A Delsarte–Yudin test of orthogonal simplices with 5, 5 and 5 vertices as a ground state of 1/r⁴ on S¹¹

N = 15 classical particles lie on the unit sphere in ℝ¹², and r is the chord between two. The energy E sums 1/r⁴ over all 105 pairs, and E₀ is its minimum. The candidate is the vertices of regular simplices of 5, 5 and 5 points, centred at 0 in mutually orthogonal subspaces.

Bounds are rounded outwards (lower ones down, upper ones up). Unlike other decimals, differences from a bound (also as percentages) use its printed value.

The simplices contain 30 pairs with inner product −1/4, and the other 75 pairs are orthogonal.

With t = x·y = 1 − r²/2, a pair has f(t) = 1/(2 − 2t)². The zonal polynomials of S¹¹ are P₁ = t, P₂ = (12t² − 1)/11, P₃ = (14t³ − 3t)/11, … Decimals are calculated from unrounded values, and then rounded.
t | partners n | f | P₂ | P₃
−1/4 | 4 | 4/25 | −1/44 | 17/352
0 | 10 | 1/4 | −1/11 | 0
So E/N = ½ Σ n f = 157/100. The candidate's structure factors S_k = 1 + Σ n P_k are S₁ = 0, S₂ = 0, S₃ = 105/88, so it's a 2-design. Any configuration's S_k are sums of squares, and for h = Σ c_k P_k,
2E/N = 15c₀ − h(1) + Σ n (f − h) + Σ_(k≥1) c_k S_k.
A bound needs h ≤ f and c₁, c₂, … ≥ 0.

Interpolating f at its own −1/4, −1/4, 0, 0 gives Newton coefficients 4/25, 32/125, 52/125, 72/125, and h = 463/1500 + (1091/1750) P₁ + (242/375) P₂ + (396/875) P₃. It proves E₀/N ≥ 1.3000, and misses the candidate by (c₃S₃)/2 ≈ 0.270.

In an ideal 2-design, the 14 partners would have Σt = −1, Σt² = 1/4. Radau quadrature puts them at −1 and the root of 52t + 3, with weights 0.2, 13.8. The divided differences of f at −1, −3/52, −3/52 are
order 0: 1/16, 676/3025, 676/3025
order 1: 2067/12100, 70304/166375
order 2: 44447/166375
Newton's products expand as
t + 1 = 1 + P₁
(t + 1)(t + 3/52) = 11/78 + (55/52) P₁ + (11/12) P₂
So h = 196747/726000 + (2743/6050) P₁ + (44447/181500) P₂. The slack f − h = (169/166375)(t + 1)(t + 3/52)²(373 − 263t)/(1 − t)² is nonnegative on [−1, 1). Hence E₀/N ≥ (15c₀ − h(1))/2 = (15 × 196747/726000 − 46913/48400)/2, and
1.5478 ≤ E₀/N ≤ 1.5700.

These bounds differ by 0.0222, which is 2.4% of the 0.930 saved over random positions. Of the slack, 71.5% comes from t = −1/4 and 28.5% from t = 0. The candidate is not a ground state: numerical descent reaches a verified E/N ≤ 1.5660, which is below the candidate's E/N by 0.00400, or 18% of the gap. So 1.5478 ≤ E₀/N ≤ 1.5660.

Lower degrees give 1.524 (degree 1, contacts at −0.071).